Delsarte–Yudin bounds for 30 particles on the sphere S² with the soft-core repulsion 1/(1 + r⁶)

N = 30 classical particles lie on the unit sphere in ℝ³, and r is the chord between two. The energy E sums 1/(1 + r⁶) over all 435 pairs, and E₀ is its minimum. Particles may coincide.

Bounds are rounded outwards (lower ones down, upper ones up). Gaps and the slack on the trial come from the printed bounds, and shares of the slack are rounded so that they add up.

Write 1/(1 + r⁶) as f(t), with t = x·y = 1 − r²/2. The zonal polynomials of S² are P₁ = t, P₂ = (3t² − 1)/2, P₃ = (5t³ − 3t)/2, P₄ = (35t⁴ − 30t² + 3)/8, P₅ = (63t⁵ − 70t³ + 15t)/8, … By the addition theorem, each structure factor S_k = 1 + (1/15) Σ_pairs P_k(t) is a sum of squares. For h = Σ c_k P_k,
E = 450 c₀ − 15 h(1) + Σ_pairs (f − h) + 15 Σ_(k≥1) c_k S_k,
so E₀ ≥ 450 c₀ − 15 h(1) if h ≤ f and c₁, c₂, … ≥ 0. Numerically f = 0.295 + 0.524 P₁ + 0.325 P₂ + 0.0434 P₃ − 0.0980 P₄ − 0.0946 P₅ − 0.0353 P₆ + … The negative P₄ term rules out h = f.

Linear programs find h, and interval arithmetic proves h ≤ f. The dual optimum (uncertified) gives a particle w partners at each contact point t, and its first negative S_k shows the least degree worth trying next.
degree | t (w) with w ≥ 0.01 | f(t) | lower bound | next S_k ≤ −0.002 (k ≤ 30) | seconds
1 | −0.034 (29) | 0.102 | 44.1 | S₂ = −13 | 0.07
2 | −1 (7), 0.251 (21.3), 1 (0.65) | 0.015, 0.229, 1 | 84.75 | S₃ = −13 | 0.05
3 | −0.885 (6.7), 0.069 (18.6), 1 (3.7) | 0.018, 0.134, 1 | 94.127 | S₆ = −2.7 | 0.07
6 | −1 (2.4), −0.827 (4.1), 0.057 (18.8), 1 (3.7) | 0.015, 0.02, 0.13, 1 | 94.211 | S₁₁ = −1.6 | 0.09
11 | −0.988 (2.9), −0.816 (3.5), 0.055 (18.8), 1 (3.7) | 0.016, 0.02, 0.129, 1 | 94.214 | – | 0.1

The best of 300 descents puts the particles on 6 sites, to within r = 0.02: 6 sites holding 5. Pairs of sites lie at t = −1 (×3), 0 (×12). Its S_k start 0, 0, 0, 18, 0, 3.8. Its verified energy gives 94.214 ≤ E₀ ≤ 94.488. Random positions average 128.12, so the correlation energy (the amount that the upper bound saves) is 33.63. Relative to the correlation energy, the gap is 150% at degree 1, 29% at 2, 1.1% at 3, 0.82% at 6 and 0.81% at 11.

A short certificate is exactly
h = 0.24266 + 0.4197 P₁ + 0.2626 P₂ + 0.0726 P₃ + 0.0024 P₆,
with h ≤ f proved on 19 subintervals. It has h(1) = 0.99996 against f(1) = 1, so E₀ ≥ 94.197. Its slack on the trial is 0.291. From unrounded values, S₆ supplies 46.6% of that. The table shares out the rest, assigning the trial's pairs to the nearest local minimum of f − h.
t | P₁, P₂, P₃, P₆ | f | h | pairs | share of slack
−1 | −1, 1, −1, 1 | 0.01538 | 0.01536 | 75 | 0.7%
−0.831 | −0.831, 0.536, −0.188, −0.415 | 0.01996 | 0.01995 | 0 | 0%
0.057 | 0.057, −0.495, −0.085, −0.291 | 0.12973 | 0.12969 | 300 | 51.9%
1 | 1, 1, 1, 1 | 1.00000 | 0.99996 | 60 | 0.8%

The same h gives E₀ ≥ 0.12133N² − 0.49998N for every N.
N | lower | trial's sites × occupancy | upper
28 | 81.123 | 4×5 + 2×4 | 81.860
29 | 87.539 | 5×5 + 1×4 | 88.116
30 | 94.197 | 6×5 | 94.488
31 | 101.098 | 1×6 + 5×5 | 101.724
32 | 108.242 | 2×6 + 4×5 | 109.067

Must particles come close? If all pairs have r ≥ r₀, h ≤ f is only needed there, and degree 30 gives E ≥ 94.234 for r₀ = 0.02, E ≥ 94.334 for r₀ = 0.05 and E ≥ 94.797 for r₀ = 0.1. The last exceeds the upper bound, so every ground state has a pair with r < 0.1.